Ground-state bootstrap of an anharmonic well in a magnetic field

A spinless particle of unit mass and charge moves in ℝ³, with ħ = 1, in a uniform field B = 3 along z. H = ½(p − A)² + V, with A = ½B(−y, x, 0) and
  V = −(x² + y² + z²) + 0.25(x² + y² + z²)² − 0.25(x²y² + x²z² + y²z²).
Bound the ground energy E₀ on both sides.

Bounds, including those on V and trial energies, are rounded outwards (lower ones down, upper ones up). Widths, growth factors and percentages come from the printed numbers.

Expanded,
  H = 0.5p_x² + 0.5p_y² + 0.5p_z² − 1.5xp_y + 1.5yp_x + 0.25x⁴ + 0.25x²y² + 0.25x²z² + 0.25y⁴ + 0.25y²z² + 0.25z⁴ + 0.125x² + 0.125y² − z².
Means are averaged over the symmetries z → −z; (x, y) → (−x, −y); y → −y with complex conjugation; (x, y) → (y, −x). The equations of motion are
  i[H, x] = p_x + 1.5y
  i[H, y] = p_y − 1.5x
  i[H, z] = p_z
  i[H, p_x] = 1.5p_y − x³ − 0.5xy² − 0.5xz² − 0.25x
  i[H, p_y] = −1.5p_x − 0.5x²y − y³ − 0.5yz² − 0.25y
  i[H, p_z] = −0.5x²z − 0.5y²z − z³ + 2z
and stationarity gives
  O = xp_x: ⟨p_x²⟩ + 1.5⟨xp_y⟩ + 1.5⟨yp_x⟩ − ⟨x⁴⟩ − 0.5⟨x²y²⟩ − 0.5⟨x²z²⟩ − 0.25⟨x²⟩ = 0
  O = yp_y: ⟨p_y²⟩ − 1.5⟨xp_y⟩ − 1.5⟨yp_x⟩ − 0.5⟨x²y²⟩ − ⟨y⁴⟩ − 0.5⟨y²z²⟩ − 0.25⟨y²⟩ = 0
  O = zp_z: ⟨p_z²⟩ − 0.5⟨x²z²⟩ − 0.5⟨y²z²⟩ − ⟨z⁴⟩ + 2⟨z²⟩ = 0
No operator lowers the ground energy, so ⟨O†[H, O]⟩ ≥ 0:
  O = x − iy: −⟨xp_y⟩ + ⟨yp_x⟩ + 1.5⟨x²⟩ + 1.5⟨y²⟩ + 1 ≥ 0
  O = p_x + ip_y: −1.5⟨p_x²⟩ − 1.5⟨p_y²⟩ + ⟨x³p_y⟩ − 0.5⟨x²yp_x⟩ + 0.5⟨xy²p_y⟩ + 0.5⟨xz²p_y⟩ − ⟨y³p_x⟩ − 0.5⟨yz²p_x⟩ + 0.25⟨xp_y⟩ − 0.25⟨yp_x⟩ + 1.75⟨x²⟩ + 1.75⟨y²⟩ + 0.5⟨z²⟩ + 0.25 ≥ 0
  O = p_x − ip_y: 1.5⟨p_x²⟩ + 1.5⟨p_y²⟩ − ⟨x³p_y⟩ + 0.5⟨x²yp_x⟩ − 0.5⟨xy²p_y⟩ − 0.5⟨xz²p_y⟩ + ⟨y³p_x⟩ + 0.5⟨yz²p_x⟩ − 0.25⟨xp_y⟩ + 0.25⟨yp_x⟩ + 1.75⟨x²⟩ + 1.75⟨y²⟩ + 0.5⟨z²⟩ + 0.25 ≥ 0
  O = p_x − ix: −⟨p_x²⟩ + 1.5⟨xp_y⟩ − 1.5⟨yp_x⟩ − ⟨x⁴⟩ − 0.5⟨x²y²⟩ − 0.5⟨x²z²⟩ + 1.25⟨x²⟩ + 0.25⟨y²⟩ + 0.25⟨z²⟩ + 0.625 ≥ 0
  O = p_z − iz: −⟨p_z²⟩ − 0.5⟨x²z²⟩ − 0.5⟨y²z²⟩ − ⟨z⁴⟩ + 0.25⟨x²⟩ + 0.25⟨y²⟩ + 3.5⟨z²⟩ − 0.5 ≥ 0
Products of x and p are Weyl-ordered.

The lowest Landau level and V ≥ −1.501, which a sum of squares proves, give E₀ ≥ −0.001. With mixed moments, H equals 0.05 + Σ v†Gv, where the positive pivots of G's Gaussian elimination show that it is a sum of squares:
  v = (z², y², x², 1), G = [0.25, 0.125, 0.125, −0.54194; 0.125, 0.25, 0.125, −0.5025; 0.125, 0.125, 0.25, −0.5025; −0.54194, −0.5025, −0.5025, 1.6497], pivots ≈ 0.25, 0.19, 0.17, 0.046
    v†Gv = 0.25x⁴ + 0.25x²y² + 0.25x²z² + 0.25y⁴ + 0.25y²z² + 0.25z⁴ − 1.005x² − 1.005y² − 1.08388z² + 1.6497
  v = (p_y, ip_x, iy, x), G = [0.5, −0.4982, −0.7492, −0.75; −0.4982, 0.5, 0.75, 0.7492; −0.7492, 0.75, 1.13, 1.126; −0.75, 0.7492, 1.126, 1.13], pivots ≈ 0.50, 0.0036, 0.0040, 0.0040
    v†Gv = 0.5p_x² + 0.5p_y² − 1.5xp_y + 1.5yp_x + 1.13x² + 1.13y² − 1.4984
  v = (ip_z, z), G = [0.5, 0.2013; 0.2013, 0.08388], pivots ≈ 0.50, 0.0028
    v†Gv = 0.5p_z² + 0.08388z² − 0.2013
So E₀ ≥ 0.05.

By themselves, squares O†O with O above weight 2 add nothing, since their leading terms can't cancel. They count in the rows that impose both ⟨O†O⟩ ≥ 0 and ⟨O†[H, O]⟩ ≥ 0. The weights are 1 for x, y and z and 2 for each momentum. The table has the least and greatest ⟨H⟩ that the constraints allow, for all O up to a weight, from exactly checked semidefinite duals. The width between them is relative to E₀ − min V ≈ 2.25.

constraints | free moments | lower | upper | width | seconds
squares only | 9 | 0.11 | none | — | 0.07
both, weight 2 | 9 | 0.11 | 1.04 | 0.41 | 0.1
both, weight 3 | 22 | 0.670 | 1.03 | 0.16 | 0.3
both, weight 4 | 44 | 0.726 | 0.90 | 0.077 | 1
both, weight 5 | 83 | 0.731 | 0.793 | 0.028 | 9
both, weight 6 | 142 | 0.74508 | 0.7525 | 0.0033 | 72

A trial state with 24 oscillator states a mode gives E₀ ≤ 0.74585. With constraints left out at weight 5, each bound's distance from the opposite end of the best interval, [0.74508, 0.74585], grows by the factor in brackets:

restriction | lower | upper
momenta appear in no product | 0.53 (×15) | 1.03 (×5.9)
no product of two momenta | 0.728 (×1.2) | 0.86 (×2.4)
no O above weight 2 mixes variables | 0.680 (×4.4) | 0.943 (×4.1)
⟨O†[H, O]⟩ ≥ 0 only to weight 4, stationarity kept | 0.726 (×1.3) | 0.90 (×3.2)
⟨O†O⟩ only to weight 4 | 0.729 (×1.1) | 0.824 (×1.6)

With ⟨H⟩ at most the trial state's energy, the constraints bound other means, beside uncertified values.

mean of | certified at weight 5 | an optimum with squares only
L = xp_y − yp_x | [1.06, 2.04] | 1.76
x² + y² | [1.36, 1.88] | 1.84
(x² + y²)² | [2.6, 4.6] | 3.38

The trial states (x + iy)ᵐ exp(−(x² + y²)/4v − z²/2.6) have energies
  m = 0: 0.25/v − 2929/20800 + 0.575v + 1.75v² ≤ 0.988 at v = 0.37
  m = 1: 0.5/v − 34129/20800 + 1.15v + 5.25v² ≤ 0.826 at v = 0.33
  m = 2: 0.75/v − 65329/20800 + 1.725v + 10.5v² ≤ 0.822 at v = 0.3
  m = 3: 1/v − 96529/20800 + 2.3v + 17.5v² ≤ 0.947 at v = 0.29
At B = 0, weight 5 and a trial state put the ground energy in [−0.271712, −0.271704], so the diamagnetic shift is in [1.016784, 1.017562]. Keeping the zero-field state adds B²⟨x² + y²⟩/8 ≈ 1.744, which is 71% above the shift's upper bound. In other fields, at weight 5:

B | E₀ | ⟨xp_y − yp_x⟩
1.5 | [0.11002, 0.11080] | [0.0109, 0.0200]
4.5 | [1.417, 1.482] | [2.3, 3.5]
6 | [2.126, 2.197] | [3.7, 5.0]